Low levels of the attractive Hellmann potential, bounded by tangent power laws

In the continuum in three dimensions, H = −½∇² + V(r) in atomic units, with V(r) = −(1 + 4e^(−0.2r))/r. A level (n,ℓ) has n radial nodes and angular momentum ℓ. Bound (0,0), (0,1), (0,2), (0,3), (1,2), (0,4), (2,1), (1,3) and (3,0), with errors relative to each level's binding energy.

Bounds are rounded outwards (lower ones down, upper ones up). Errors and gaps come from the printed numbers.

Here V′ = 1/r² + 0.8(5 + r)e^(−0.2r)/r² is positive, and V″ = −2/r³ − 0.16(50 + 10r + r²)e^(−0.2r)/r³. If V is a convex function of h(r), each tangent c + a h lies below V and bounds every level from below, by min–max. Concavity gives upper bounds. Any contact radius t is valid. The tables round the best t, and give the tangent's a and c, the level in the potential a h, and the bound that results. Errors are measured from the middle of the node count's intervals, in the last table.

For h = −1/r, rV″ + 2V′ = −0.16e^(−0.2r) is negative, so V is concave in h. Then a = 1 + (4 + 0.8t)e^(−0.2t) and c = 0.8e^(−0.2t). The Coulomb levels give E ≤ c − 0.5a²/N², with N = n + ℓ + 1. This is best where t³V′ = t + 0.8t(5 + t)e^(−0.2t) equals N².
level | N | t | a | c | level of a h | upper | error
(0,0) | 1 | 0.2 | 4.996884 | 0.768632 | −12.484425 | −11.7157 | 0.066%
(0,1) | 2 | 0.81 | 4.95285 | 0.6804 | −3.0663 | −2.385 | 0.60%
(0,2) | 3 | 1.88 | 4.7791 | 0.5493 | −1.2689 | −0.719 | 2.4%
(0,3) | 4 | 3.7 | 4.3207 | 0.3817 | −0.5834 | −0.201 | 8.5%
(1,2) | 4 | 3.7 | 4.3207 | 0.3817 | −0.5834 | −0.201 | 18%
(0,4) | 5 | 8.2 | 3.04843 | 0.15518 | −0.18586 | −0.0306 | 33%
(2,1) | 4 | 3.7 | 4.3207 | 0.3817 | −0.5834 | −0.201 | 24%
(1,3) | 5 | 8.2 | 3.04843 | 0.15518 | −0.18586 | −0.0306 | 55%
(3,0) | 4 | 3.7 | 4.3207 | 0.3817 | −0.5834 | −0.201 | 26%

From below, V ≥ −5/r gives E ≥ −12.5/N²: −12.50 for (0,0), −3.13 for (0,1), −1.389 for (0,2), −0.782 for (0,3), −0.782 for (1,2), −0.500 for (0,4), −0.782 for (2,1), −0.500 for (1,3) and −0.782 for (3,0).

A validated node count gives the true levels. They are shown with the gap between the best bounds above, the uncertified mean radius, and the local power 1 + rV″/V′ there:
level | E between | envelope gap | ⟨r⟩ | power
(0,0) | −11.72340 and −11.72338 | 6.7% | 0.300 | −1.00
(0,1) | −2.3995 and −2.3994 | 31% | 1.01 | −1.03
(0,2) | −0.7366 and −0.7365 | 91% | 2.22 | −1.11
(0,3) | −0.2197 and −0.2196 | 265% | 4.27 | −1.30
(1,2) | −0.2462 and −0.2461 | 236% | 4.93 | −1.37
(0,4) | −0.04549 and −0.04548 | 1030% | 9.22 | −1.77
(2,1) | −0.26304 and −0.26303 | 221% | 5.32 | −1.41
(1,3) | −0.06796 and −0.06795 | 691% | 9.60 | −1.80
(3,0) | −0.27133 and −0.27132 | 214% | 5.50 | −1.42

Of the eight steps between these levels in order of energy, the envelopes prove (0,0) < (0,1) and (0,1) < (0,2). Concavity in −1/r itself (Baumgartner–Grosse–Martin) puts (1,2) below (0,3), (2,1) below (1,2), (1,3) below (0,4) and (3,0) below (2,1), in fact by 0.027, 0.017, 0.022 and 0.0083.